3-state Potts chain, with J₁, J₃ and h

Each site of an infinite chain has a colour s, which is a, b or c. The energy is the sum over i of w = J₁δ(sᵢ₋₁, sᵢ) + J₃δ(sᵢ₋₃, sᵢ) − hδ(sᵢ, a). Bound the least energy per site, E₀, over all sequences, for (J₁, J₃, h) = (2, −1, 3), (1, 1, 5) and (3, −1, 3).

The colours other than a are equivalent, so after each step they are renamed in order of first appearance in the state. A sequence is a walk v → v′ on 14 states, the last three symbols, and w(x) is the cost of appending x. For any function u, u(v′) − u(v) telescopes, so E₀ ≥ min [w + u(v′) − u(v)] over all steps. Any cycle's mean cost is an upper bound, and the best u reaches the minimum mean cycle.

For (2, −1, 3), no step is cheaper than appending a to aab, so E₀ ≥ −1 − 3 = −4. Let fₖ(v) = min [w + fₖ₋₁(v′)], with f₀ = 0, be the least cost of k steps from v.

v | w(a) | w(b) | w(c) | f₁ | f₂ | f₃ | f₄
aaa | −2 | 0 | 0 | −2 | −4 | −6 | −8
aab | −4 | 2 | 0 | −4 | −6 | −7 | −11
aba | −2 | 0 | 0 | −2 | −3 | −7 | −9
abb | −4 | 2 | 0 | −4 | −5 | −8 | −10
abc | −4 | 0 | 2 | −4 | −5 | −8 | −10
baa | −1 | −1 | 0 | −1 | −5 | −7 | −8
bab | −3 | 1 | 0 | −3 | −5 | −6 | −10
bac | −3 | −1 | 2 | −3 | −5 | −6 | −10
bba | −1 | −1 | 0 | −1 | −4 | −6 | −8
bbb | −3 | 1 | 0 | −3 | −4 | −7 | −9
bbc | −3 | −1 | 2 | −3 | −4 | −7 | −9
bca | −1 | −1 | 0 | −1 | −4 | −6 | −8
bcb | −3 | 1 | 0 | −3 | −4 | −7 | −9
bcc | −3 | −1 | 2 | −3 | −4 | −7 | −9

Cutting the walk into free pieces of k steps gives E₀ ≥ min fₖ/k = −4, −3, −8/3, −11/4. Karp's algorithm finds the cycle (aab), which gives E₀ ≤ −7/3, leaving gaps of 45%, 18%, 9.1%, 11%. Gaps are relative to the full range of the energy per site, from the minimum to the maximum mean cycle, 11/3. Take u = min [fₖ + (7/3)k] over k = 0 to 4. Then no excess Δ = w + u(v′) − u(v) + 7/3 is negative:

v | u | Δ(a) | Δ(b) | Δ(c)
aaa | 0 | 1/3 | 2/3 | 2/3
aab | −5/3 | 0 | 13/3 | 7/3
aba | 0 | 0 | 5/3 | 5/3
abb | −5/3 | 0 | 16/3 | 10/3
abc | −5/3 | 0 | 10/3 | 16/3
baa | −1/3 | 5/3 | 0 | 1
bab | −2/3 | 0 | 7/3 | 4/3
bac | −2/3 | 0 | 1/3 | 10/3
bba | 0 | 1 | 2/3 | 5/3
bbb | −2/3 | 0 | 10/3 | 7/3
bbc | −2/3 | 0 | 4/3 | 13/3
bca | 0 | 1 | 2/3 | 5/3
bcb | −2/3 | 0 | 10/3 | 7/3
bcc | −2/3 | 0 | 4/3 | 13/3

Δ vanishes along aab → aba → baa → aab, which repeats (aab), so E₀ = (J₁ + 3J₃ − 2h)/3 = −7/3. No other cycle ties. Now vary h alone. As E₀ is concave, certificates at the crossings and limits (not shown) prove the whole table.

a ground state | E₀ | range
(bbc) | −1/3 | h ≤ −2
(abc) | (−3 − h)/3 | −2 ≤ h ≤ 2
(aab) | (−1 − 2h)/3 | 2 ≤ h ≤ 4
(a) | 1 − h | h ≥ 4

For (1, 1, 5), no step is cheaper than appending a to bab, so E₀ ≥ −5.

v | w(a) | w(b) | w(c) | f₁ | f₂ | f₃ | f₄
aaa | −3 | 0 | 0 | −3 | −6 | −9 | −12
aab | −4 | 1 | 0 | −4 | −7 | −11 | −14
aba | −3 | 0 | 0 | −3 | −7 | −10 | −13
abb | −4 | 1 | 0 | −4 | −8 | −12 | −15
abc | −4 | 0 | 1 | −4 | −8 | −12 | −15
baa | −4 | 1 | 0 | −4 | −7 | −10 | −13
bab | −5 | 2 | 0 | −5 | −8 | −12 | −15
bac | −5 | 1 | 1 | −5 | −8 | −12 | −15
bba | −4 | 1 | 0 | −4 | −8 | −11 | −14
bbb | −5 | 2 | 0 | −5 | −9 | −13 | −16
bbc | −5 | 1 | 1 | −5 | −9 | −13 | −16
bca | −4 | 1 | 0 | −4 | −8 | −11 | −14
bcb | −5 | 2 | 0 | −5 | −9 | −13 | −16
bcc | −5 | 1 | 1 | −5 | −9 | −13 | −16

So E₀ ≥ min fₖ/k = −5, −9/2, −13/3, −4. Karp's algorithm finds the cycle (a), which gives E₀ ≤ −3, leaving gaps of 40%, 30%, 27%, 20%. Gaps are relative to the full range, 5. Take u = min [fₖ + 3k] over k = 0 to 4. Then no excess Δ = w + u(v′) − u(v) + 3 is negative:

v | u | Δ(a) | Δ(b) | Δ(c)
aaa | 0 | 0 | 1 | 1
aab | −2 | 0 | 3 | 2
aba | −1 | 0 | 1 | 1
abb | −3 | 0 | 3 | 2
abc | −3 | 0 | 2 | 3
baa | −1 | 0 | 3 | 2
bab | −3 | 0 | 5 | 3
bac | −3 | 0 | 4 | 4
bba | −2 | 0 | 3 | 2
bbb | −4 | 0 | 5 | 3
bbc | −4 | 0 | 4 | 4
bca | −2 | 0 | 3 | 2
bcb | −4 | 0 | 5 | 3
bcc | −4 | 0 | 4 | 4

Δ vanishes along aaa → aaa, which repeats (a), so E₀ = J₁ + J₃ − h = −3. No other cycle ties. Now vary h alone.

a ground state | E₀ | range
(bc) | 0 | h ≤ 0
(ab) | −h/2 | 0 ≤ h ≤ 4
(a) | 2 − h | h ≥ 4

For (3, −1, 3), no step is cheaper than appending a to aab, so E₀ ≥ −1 − 3 = −4.

v | w(a) | w(b) | w(c) | f₁ | f₂ | f₃ | f₄
aaa | −1 | 0 | 0 | −1 | −4 | −5 | −7
aab | −4 | 3 | 0 | −4 | −5 | −7 | −10
aba | −1 | 0 | 0 | −1 | −3 | −6 | −7
abb | −4 | 3 | 0 | −4 | −5 | −8 | −9
abc | −4 | 0 | 3 | −4 | −5 | −8 | −10
baa | 0 | −1 | 0 | −1 | −5 | −6 | −8
bab | −3 | 2 | 0 | −3 | −4 | −6 | −9
bac | −3 | −1 | 3 | −3 | −5 | −6 | −9
bba | 0 | −1 | 0 | −1 | −4 | −5 | −7
bbb | −3 | 2 | 0 | −3 | −4 | −7 | −8
bbc | −3 | −1 | 3 | −3 | −4 | −7 | −9
bca | 0 | −1 | 0 | −1 | −4 | −6 | −7
bcb | −3 | 2 | 0 | −3 | −4 | −7 | −9
bcc | −3 | −1 | 3 | −3 | −4 | −7 | −8

So E₀ ≥ min fₖ/k = −4, −5/2, −8/3, −5/2. Karp's algorithm finds the cycle (aab), which gives E₀ ≤ −2, leaving gaps of 50%, 13%, 17%, 13%. Gaps are relative to the full range, 4. Take u = min [fₖ + 2k] over k = 0 to 4. Then no excess Δ = w + u(v′) − u(v) + 2 is negative:

v | u | Δ(a) | Δ(b) | Δ(c)
aaa | 0 | 1 | 0 | 0
aab | −2 | 0 | 5 | 2
aba | 0 | 0 | 1 | 1
abb | −2 | 0 | 6 | 3
abc | −2 | 0 | 3 | 6
baa | −1 | 3 | 0 | 1
bab | −1 | 0 | 3 | 1
bac | −1 | 0 | 0 | 4
bba | 0 | 1 | 0 | 1
bbb | −1 | 0 | 4 | 2
bbc | −1 | 0 | 1 | 5
bca | 0 | 1 | 0 | 1
bcb | −1 | 0 | 4 | 2
bcc | −1 | 0 | 1 | 5

Δ vanishes along aab → aba → baa → aab, which repeats (aab), so E₀ = (J₁ + 3J₃ − 2h)/3 = −2. The only other such cycle, (abc), shares no state with it, so there is no residual entropy. Now vary h alone.

a ground state | E₀ | range
(bc) | 0 | h ≤ −3
(abc) | (−3 − h)/3 | −3 ≤ h ≤ 3
(aab) | −2h/3 | 3 ≤ h ≤ 6
(a) | 2 − h | h ≥ 6